Eleven quantum particles joined as a zigzag strip of nine triangles: bounds from springs

Eleven distinguishable particles of mass 1 move in the three-dimensional continuum at zero total momentum. They are bonded along 1–2, 1–3, 2–3, 2–4, 3–4, 3–5, 4–5, 4–6, 5–6, 5–7, 6–7, 6–8, 7–8, 7–9, 8–9, 8–10, 9–10, 9–11, 10–11, and H = Σpᵢ²/2mᵢ + Σ_bonds v(r), with ħ = 1. Bound the ground-state energy E for v = −1/r and v = r⁴.

Bounds are rounded outwards (lower ones down, upper ones up), and the constants in their formulas in the safe direction. Percentages come from the printed numbers.

If the kinetic energy is at least Σap², with each p conjugate to its bond, then E is at least the sum of the lowest levels e(a) of ap² + v. The naive split divides each particle's 1/2m equally among its bonds. Any springs kr²/2 on the bonds give a split that wastes nothing: if their ground state has ⟨r²⟩ = (3/2)D on a bond, then a = kD²/2 and p = Σₗ⟨rₗ·r⟩pₗ/⟨r²⟩ (optimized Hall–Post). In the tables D, a and e are rounded down in turn, and sums count each bond of a row. For k = 1 the normal modes' z = ω² solve (z − 5)(z⁴ − 15z³ + 79z² − 170z + 121)(z⁵ − 18z⁴ + 120z³ − 357z² + 435z − 123) = 0, and are 0.395, 1.42, 2.60, 3.33, 3.91, 4.30, 5, 5.18, 5.91, 5.95, so Σω = ΣD ≈ 18.69.
bonds | naive a | D | a
1–2, 10–11 | 1/4 + 1/6 = 5/12 | 1.09817 | 0.60298
1–3, 9–11 | 1/4 + 1/8 = 3/8 | 1.07232 | 0.57493
2–3, 9–10 | 1/6 + 1/8 = 7/24 | 0.96103 | 0.46178
2–4, 8–10 | 1/6 + 1/8 = 7/24 | 1.01001 | 0.51006
3–4, 8–9 | 1/8 + 1/8 = 1/4 | 0.92474 | 0.42757
3–5, 7–9 | 1/8 + 1/8 = 1/4 | 0.97704 | 0.47730
4–5, 7–8 | 1/8 + 1/8 = 1/4 | 0.92222 | 0.42524
4–6, 6–8 | 1/8 + 1/8 = 1/4 | 0.97343 | 0.47378
5–6, 6–7 | 1/8 + 1/8 = 1/4 | 0.92106 | 0.42417
5–7 | 1/8 + 1/8 = 1/4 | 0.97184 | 0.47223

For v = −1/r, scaling gives e(a) = −0.25/a. The best springs obey k ∝ 1/D^(3/2), solved by iteration (0.1 s) and rounded.
bond | naive e | e at k = 1 | tuned k | D | a | e
1–2 (×2) | −0.6000 | −0.4147 | 0.52 | 1.4605 | 0.5545 | −0.4509
1–3 (×2) | −0.6667 | −0.4349 | 0.55 | 1.4017 | 0.5403 | −0.4628
2–3 (×2) | −0.8572 | −0.5414 | 0.76 | 1.1325 | 0.4873 | −0.5131
2–4 (×2) | −0.8572 | −0.4902 | 0.73 | 1.1632 | 0.4938 | −0.5063
3–4 (×2) | −1.0000 | −0.5847 | 0.91 | 1.0047 | 0.4592 | −0.5445
3–5 (×2) | −1.0000 | −0.5238 | 0.85 | 1.0531 | 0.4713 | −0.5305
4–5 (×2) | −1.0000 | −0.5880 | 0.97 | 0.9611 | 0.4480 | −0.5581
4–6 (×2) | −1.0000 | −0.5277 | 0.89 | 1.0200 | 0.4629 | −0.5401
5–6 (×2) | −1.0000 | −0.5894 | 1 | 0.9439 | 0.4454 | −0.5613
5–7 | −1.0000 | −0.5295 | 0.9 | 1.0104 | 0.4594 | −0.5442
Summing over bonds gives E ≥ −16.9622 (naive), −9.9191 (k = 1) and −9.8794 (tuned k). Parabolas α + 0.125 kr²/2 that touch v lie above it, so envelope theory gives Σα + (3/2)Σω ≤ −13.1809 + 24.8660 × √0.125, and E ≤ −4.3894. A Gaussian with variances sD has ⟨H⟩ ≤ 6.2165/s − 14.438/√s, so E ≤ −8.3831 at s = 0.742. Write it as exp(−ρ²/4s). Any function of this hyperradius ρ sees at most −0.82887∇² − 77.083/ρ in 30 dimensions, the operator that reproduces those terms, so E ≤ −8.5238.
Thus −9.8794 ≤ E ≤ −8.5238. Relative to the best upper bound, the three splits fall short by 99%, 16% and 16%, and the envelope misses by 49%. Tuning the springs closes 3% of the gap left at k = 1.

For v = r⁴, scaling gives e(a) ≥ 3.79967 a^(2/3). The best springs obey k ∝ D, solved by iteration (0.1 s) and rounded.
bond | naive e | e at k = 1 | tuned k | D | a | e
1–2 (×2) | 2.119 | 2.71194 | 1 | 1.10969 | 0.61570 | 2.74995
1–3 (×2) | 1.975 | 2.62717 | 0.98 | 1.08977 | 0.58192 | 2.64842
2–3 (×2) | 1.671 | 2.27005 | 0.9 | 0.99853 | 0.44867 | 2.22688
2–4 (×2) | 1.671 | 2.42564 | 0.94 | 1.04890 | 0.51708 | 2.44784
3–4 (×2) | 1.507 | 2.15650 | 0.88 | 0.97302 | 0.41657 | 2.11935
3–5 (×2) | 1.507 | 2.32063 | 0.92 | 1.02442 | 0.48274 | 2.33823
4–5 (×2) | 1.507 | 2.14866 | 0.88 | 0.97394 | 0.41736 | 2.12203
4–6 (×2) | 1.507 | 2.30921 | 0.92 | 1.02231 | 0.48075 | 2.33180
5–6 (×2) | 1.507 | 2.14505 | 0.88 | 0.97342 | 0.41692 | 2.12054
5–7 | 1.507 | 2.30417 | 0.92 | 1.02113 | 0.47964 | 2.32821
Summing over bonds gives E ≥ 31.449 (naive), 44.53387 (k = 1) and 44.53829 (tuned k). Parabolas α + 3.54 kr²/2 that touch v lie below it, so envelope theory gives Σα + (3/2)Σω ≥ −12.678 + 26.954 × √3.54, and E ≥ 38.035. A Gaussian with variances sD has ⟨H⟩ ≤ 6.7388/s + 299.26 s², so E ≤ 45.100 at s = 0.224. Functions of its hyperradius see at most −0.89851∇² + 0.31173 ρ⁴ in 30 dimensions, so E ≤ 45.007.
Thus 44.53829 ≤ E ≤ 45.007. Relative to the best upper bound, the three splits fall short by 30%, 1.1% and 1.0%, and the envelope misses by 15%. Tuning the springs closes under 1% of the gap left at k = 1.